Quantum bond vibrations in a C₂₀H₁₂ skeleton with five six-membered rings

In a Su–Schrieffer–Heeger model without Coulomb terms, 20 π electrons in all, each of spin ½, move on 20 carbon atoms, bonded along 1–2–3–4–5–6–7–8–9–10–1, 3–8, 4–20–19–18–17–5, 6–16–15–14–13–7, 9–11–12–13. The one-electron matrix h has −t on each of the 24 bonds, and each t is the coordinate of its own untruncated oscillator, with the potential (t − 1)²/κ and the quantum ω. In units of an unstrained bond's hopping, κ = 0.6 and ω = 0.1. Enclose the ground energy E, counted from the free oscillators' zero-point energy.

Bounds are rounded outwards (lower ones down, upper ones up), and both terms of a bond's energy are rounded so as to lower it. The tables' gaps come from the printed numbers.

At t = 1, det(x + h) = (x − 1)²(x + 1)²(x⁸ + 4x⁷ − 3x⁶ − 26x⁵ − 11x⁴ + 44x³ + 30x² − 18x − 11)(x⁸ − 4x⁷ − 3x⁶ + 26x⁵ − 11x⁴ − 44x³ + 30x² + 18x − 11). The occupied Hückel levels are −2.594, −2.104, −2.015, −1.556, −1.351, −1.334, −1.000, −1.000, −0.718, −0.497, which before rounding give −28.336. A Lewis structure that doubles 1–10, 2–3, 4–20, 5–17, 6–16, 7–13, 8–9, 11–12, 14–15, 18–19, at t = 1.6, gives E ≤ −10·2.6 = −26.

At any geometry the electrons' energy is at least −tr|X|, with X = h − μ, and tr|X| ≤ tr(A + XA⁻¹X)/2 for every matrix A > 0. That is quadratic in the t's, so H lies above a set of softened harmonic oscillators. For μ = 0 and a diagonal A, each atom adds −A/2. A bond gains −ct², with c the mean of 1/A on its two atoms, and its ground energy is −c/(1 − κc) + (ω/2)(√(1 − κc) − 1).
A = 2.2, as in McClelland's bound, gives E ≥ −20·1.1 − 24(0.625 + 0.0074) = −37.1776. Better, take A = 2 on the twelve atoms with two bonds and 2.4 on the eight atoms with three bonds:
eight bonds of type 2–2: c = 1/2, 1 − κc = 7/10, energy −0.7143 − 0.0082
eight bonds of type 2–3: c = 11/24, 1 − κc = 29/40, energy −0.6322 − 0.0075
eight bonds of type 3–3: c = 5/12, 1 − κc = 3/4, energy −0.5556 − 0.0067
So E ≥ −(12·2 + 8·2.4)/2 − 8·0.7225 − 8·0.6397 − 8·0.5623 = −36.996.

From above, relaxing the bonds to t = 1 + κp, with p the bond order, moves the levels to −3.45, −2.86, −2.74, −2.15, −1.84, −1.80, −1.38, −1.36, −1.01, −0.74, at an elastic cost of 5.150. From the unrounded levels, that determinant gives E ≤ −33.471, and mixing in states with one phonon and one electron–hole pair gives E ≤ −33.538 (50 ms). The unrounded levels' HOMO–LUMO gap goes from 0.994 to 1.484. The tables give upper minus lower bound relative to the upper bound's gain over Hückel, here 5.202. The choice A = |X|, with μ at the Fermi level, makes the inequality exact at one geometry. At the relaxed one its diagonal is 1.87, 1.78, 2.10, 2.10, 2.10, 2.10, 2.09, 2.09, 2.13, 1.77, 1.80, 1.80, 2.13, 1.77, 1.87, 1.78, 1.81, 1.85, 1.85, 1.81. The first two rows are worked above, and each later bound is a separate certificate with a full matrix A.
A | E ≥ | gap
a number | −37.1776 | 70%
by number of bonds | −36.996 | 66%
|X| with every t ≈ 1.35 | −33.788 | 4.8%
|X| at the relaxed geometry | −33.727 | 3.6%
optimized (10 ms) | −33.725 | 3.6%

At the relaxed geometry the comparison potential touches the true one and is convex, so for classical nuclei that geometry is the global minimum (to 10⁻⁶ in energy). The optimized A leaves frequencies of 0.71 to 0.87 times ω. Against the determinant it loses 0.254, 0.78% of that in the potential's minimum and 99.22% in zero-point energy, while the phonon admixture gains 0.067. Uncertified:
bonds | Hückel p | relaxed t | mean t in the lower bound
1–2, 15–16 | 0.65 | 1.39 | 1.39
1–10, 14–15 | 0.68 | 1.41 | 1.41
2–3, 6–16 | 0.62 | 1.38 | 1.38
3–4, 5–6 | 0.43 | 1.24 | 1.24
3–8, 6–7 | 0.54 | 1.33 | 1.32
4–5 | 0.56 | 1.35 | 1.34
4–20, 5–17 | 0.60 | 1.36 | 1.36
7–8 | 0.51 | 1.29 | 1.29
7–13, 8–9 | 0.53 | 1.33 | 1.33
9–10, 13–14 | 0.59 | 1.36 | 1.35
9–11, 12–13 | 0.50 | 1.28 | 1.28
11–12 | 0.78 | 1.48 | 1.48
17–18, 19–20 | 0.69 | 1.42 | 1.41
18–19 | 0.64 | 1.38 | 1.38

one change | range of relaxed t | E ≥, relaxed A | E ≥, optimized A | E ≤ | gap
ω = 0.03 | as above | −33.548 | −33.548 | −33.492 | 1.1%
ω = 0.3 | as above | −34.237 | −34.219 | −33.653 | 11%
ω = 0.5 | as above | −34.746 | −34.700 | −33.751 | 18%
ω = 1 | as above | −36.021 | −35.853 | −33.947 | 34%
κ = 0.1 | 1.04 to 1.08 | −29.241 | −29.241 | −29.204 | 4.3%
κ = 0.2 | 1.08 to 1.16 | −30.142 | −30.142 | −30.071 | 4.1%
κ = 0.3 | 1.12 to 1.24 | −31.041 | −31.040 | −30.938 | 3.9%
κ = 1.2 | 1.43 to 2.01 | −39.072 | −39.067 | −38.740 | 3.1%
κ = 1.5 | 1.51 to 2.28 | −41.741 | −41.734 | −41.347 | 3.0%